Two atoms in a one-dimensional trap with a point barrier

Atoms A and B of masses 3 and 4 move on a continuous line, each in a harmonic trap with ħ = ω = 1, at whose centre sits a fixed point barrier C. Pairs repel by gδ(x − x′), with g(AB) = 1, g(AC) = 3 and g(BC) = 1. E is the lowest level of odd parity.

Bounds are rounded outwards (lower ones down, upper ones up). Gaps come from the printed numbers.

In mass-scaled coordinates this is a plane oscillator, where a pair of reduced mass μ makes a δ line of strength γ = g√μ: 1√(12/7) = 1.3093 for AB, 3√3 = 5.1962 for AC and 1√4 = 2.0000 for BC. Each ordering fills a wedge of angle φ, with cos²φ = (12/7) × 3/3² = 4/7 (40.89°) for BAC, cos²φ = (12/7) × 4/4² = 3/7 (49.11°) for ABC and φ = 90° for ACB. Free levels are 2, 2, 4, 4, 4, 4, 6, 6, …, and hard cores on all three pairs give 1 + 180°/90.00° in ACB, so 2 ≤ E ≤ 3.

In the free states with (1, 0) and (0, 1) quanta along and across AB, √π V = 1.3093 × [[1, 0], [0, 0]] + 5.1962 × [[4/7, 0.4949], [0.4949, 3/7]] + 2.0000 × [[3/7, −0.4949], [−0.4949, 4/7]] ≈ [[5.136, 1.582], [1.582, 3.370]], with eigenvalues 2.441 and 6.065, so first order estimates 2 + 2.441/√π = 3.377, beyond even the hard-core value.

Weinstein weakens each line by letting it act on only n Hermite modes. With G their free resolvent, each negative eigenvalue of 1/γ + G(ε) is a level lifted above ε. Take ε = 2.66 and the mode x exp(−x²/2), which leaves 1.16 for the motion across. On one line G = Γ(−0.33)/2Γ(0.17) = −0.3747. Between lines whose directions differ by θ, √π G = Σⱼ C(2j, j) 4⁻ʲ cos²ʲ⁻¹θ (cos²θ − 2j sin²θ)/(2j + 2 − ε):
AB and AC, θ = 40.89°: √(4/7) × [−1/0.66 − (1/7)/1.34 − (12/49)/3.34 − (10/49)/5.34 − (50/343)/7.34 + …], so the whole series gives G = −0.7573
AB and BC, θ = 49.11°: √(3/7) × [−1/0.66 − (5/14)/1.34 − (117/392)/3.34 − (135/784)/5.34 − 0.0892/7.34 + …], so G = −0.7103
AC and BC, θ = 180° − 90.00°: G = 0 at a right angle.
On AB, AC and BC, 1/γ + G = [[0.7638 − 0.3747, −0.7573, −0.7103], [−0.7573, 0.1925 − 0.3747, 0], [−0.7103, 0, 0.5000 − 0.3747]], with eigenvalues −0.901, −0.010 and 1.24. Of two free levels under 2.66, none can stay, so E ≥ 2.66. At 2.71, [[0.459, −0.714, −0.675], [−0.714, −0.112, 0], [−0.675, 0, 0.195]] lifts one of two, too few.

Rayleigh–Ritz with polynomials in each wedge's polar coordinates gives upper bounds. Gaps are relative to the shift from 2, about 0.668.
n | trial functions | lower | upper | gap | time
1 | 6 | 2.66 | 2.83 | 25% | 0.12 s
2 | 18 | 2.6676 | 2.6720 | 0.66% | 0.13 s
4 | 60 | 2.667755 | 2.667780 | 0.0037% | 0.17 s
8 | 126 | 2.6677705 | 2.6677740 | 0.00052% | 0.24 s
16 | 270 | 2.66777316 | 2.66777379 | 9.4×10⁻⁵% | 0.46 s
So 2.66777316 ≤ E ≤ 2.66777379. Eight modes give 2.583 without AB (whose trial ⟨V⟩ is 0.011), 2.169 without AC (whose trial ⟨V⟩ is 0.055) and 2.142 without BC (whose trial ⟨V⟩ is 0.196).

The same methods enclose the other low levels of this symmetry.
level | free | bounds (lower at n = 8) | all cores hard
second | 2 | [3.381288, 3.381356] | 1 + 180°/49.11° ≈ 4.665 in ABC
third | 4 | [4.580406, 4.580414] | 3 + 180°/90.00° ≈ 5.000 in ACB
fourth | 4 | [4.665977, 4.665982] | 1 + 360°/90.00° ≈ 5.000 in ACB
fifth | 4 | [4.757332, 4.757338] | 1 + 180°/40.89° ≈ 5.402 in BAC
sixth | 4 | [5.28689, 5.28717] | 3 + 180°/49.11° ≈ 6.665 in ABC

Scaling all couplings:
g(AB), g(AC), g(BC) | lower at n = 16 | upper
0.1, 0.3, 0.1 | 2.1275748 | 2.1275749
0.5, 1.5, 0.5 | 2.4688704 | 2.4688708
2, 6, 2 | 2.8171370 | 2.8171379
10, 30, 10 | 2.9613409 | 2.9613414